Barta bounds for the 1sσ level of ClC²²⁺ at R = 0.2

An electron in ℝ³ has H = −½Δ − 17/r_A − 6/r_B in atomic units, with A and B fixed 0.2 apart. With ξ = (r_A+r_B)/0.2 and η = (r_B−r_A)/0.2, 1sσ is f(ξ)g(η), where f has no node and g has no node. We enclose its energy E without any integral.

Bounds are rounded outwards (lower ones down, upper ones up). Gaps come from the printed bounds.

The atomic ψ = exp(−17r_A) has Hψ/ψ = −289/2 − 6/r_B, which has no floor. With both cusps, exp(−17r_A − 6r_B) has Hψ/ψ = −325/2 − 102cos θ, where AB subtends θ at the electron, so −529/2 ≤ E ≤ −121/2.

For E = −50p², 2r_Ar_B(H−E) acts on fg as the sum of
X = −(ξ²−1)∂² − 2ξ∂ + p²(ξ²−1) − 4.6ξ and Y = −(1−η²)∂² + 2η∂ + p²(1−η²) − 2.2η.
X's lowest eigenvalue α and Y's lowest β grow with p and cancel at 1sσ, so α + β ≥ 0 at some p proves E ≥ −50p². By Barta's inequality they lie within the ranges of Xf/f and Yg/g for positive trial functions.

From below, take p = 1.885, t = (ξ−1)/(ξ+1) in [0,1), and f = (ξ+1)^(0.23) e^(−1.885ξ)h(t). Then Xf/f has the term (3.77×1.23 − 4.6)ξ ≥ 0.0371, and the rest is −1.0971 − 0.0529t − [t(1−t)²h″ + (1 − 9.08t + 0.54t²)h′]/h. Put h = exp(∫v dt) with v = 0.01. That makes the rest
−1.1071 + 0.0378t − 0.0052t² − 0.0001t³,
which runs from −1.1071 at t = 0 to −1.0746 at 1. Adding the ξ term's 0.0371, α ≥ −1.070.
Put g = exp(∫v dη) with v = 1.33 + 0.54η − 0.23η². Then Yg/g = 3.5532 − 2.2η − 3.5532η² − (1−η²)(2.3089 + 0.9764η − 0.3202η² − 0.2484η³ + 0.0529η⁴) + 2η(1.33 + 0.54η − 0.23η²)
= 1.2443 − 0.5164η + 0.1559η² + 0.7648η³ − 0.3731η⁴ − 0.2484η⁵ + 0.0529η⁶,
whose turning and end values are 1.0800 at η = −1, 1.4312 at −0.50, 1.0895 at 0.55, 1.1028 at 0.83 and 1.0800 at 1. So β ≥ 1.080, α + β ≥ 0.01, and E ≥ −50(1.885)² ≥ −177.7. Here and below, coefficients are shown rounded, but each step and value uses the exact ones.

From above, take p = 1.868, and f = (ξ+1)^(0.231) e^(−1.868ξ)h(t). Then Xf/f has the term (3.736×1.231 − 4.6)ξ ≤ −0.000984, and the rest is −1.0940 − 0.0534t − [t(1−t)²h″ + (1 − 9.01t + 0.538t²)h′]/h. Put h = exp(∫v dt) with v = 0.006. That makes the rest
−1.1000 + 0.0007t − 0.0032t² − (4×10⁻⁵)t³,
whose turning and end values are −1.1000 at t = 0, −1.1000 at 0.10 and −1.1025 at 1. Adding the ξ term's −0.000984, α ≤ −1.100.
Put g = exp(∫v dη) with v = 1.451 + 0.29η − 0.097η². Then Yg/g = 3.4894 − 2.2η − 3.4894η² − (1−η²)(2.3954 + 0.6476η − 0.1974η² − 0.0563η³ + 0.0094η⁴) + 2η(1.451 + 0.29η − 0.097η²)
= 1.0940 + 0.0544η − 0.3166η² + 0.5098η³ − 0.2068η⁴ − 0.0563η⁵ + 0.0094η⁶,
whose turning and end values are 0.0720 at η = −1, 1.0968 at 0.12, 1.0913 at 0.49, 1.0954 at 0.82 and 1.0880 at 1. So β ≤ 1.097, α + β ≤ −0.003, and E ≤ −50(1.868)² ≤ −174.47.

At p = 1.885, α's floor −1.070 becomes −1.113 without the coefficient 0.01. At p = 1.885, β's floor 1.080 becomes −1.58 without the coefficient 1.33, 0.00 without the coefficient 0.54 and 0.62 without the coefficient −0.23. Without (ξ+1)^(0.23), Xf/f would fall like −0.83ξ and give no bound.

Tuning p and the polynomials in the two exponents, of the listed degrees in t and η, gives these bounds on E. It starts from a fit to the finite-difference results below. The slack is how far the floors lie under α and β at the true p.
degrees | lower | upper | gap/(−E) | slack under α, β | time
0, 0 | −544 | −94 | 257% | 0.05, 3 | 5 ms
0, 1 | −265 | −171 | 54% | 0.05, 1 | 30 ms
1, 2 | −182.7 | −173.9 | 5.0% | 0.0003, 0.2 | 80 ms
1, 3 | −176.4 | −174.7 | 0.97% | 0.0003, 0.03 | 0.1 s
2, 4 | −175.24 | −174.99 | 0.14% | 4×10⁻⁶, 0.003 | 90 ms
3, 6 | −175.126 | −175.092 | 0.019% | <10⁻⁶, 0.0004 | 0.1 s
4, 8 | −175.11073 | −175.10979 | 0.00054% | <10⁻⁶, 1×10⁻⁵ | 0.1 s

Finite differences, uncertified, give E ≈ −175.110 and α = −β ≈ −1.092. At degree 3, the best Yg/g touches its floor at −1.00 (weight 0.03), 0.54 (weight 0.61) and 1.00 (weight 0.36), the weights being the Lagrange multipliers of the search for the highest floor. As a distribution these have ⟨η⟩ = 0.66 and ⟨η²⟩ = 0.57, against the true 0.67 and 0.56.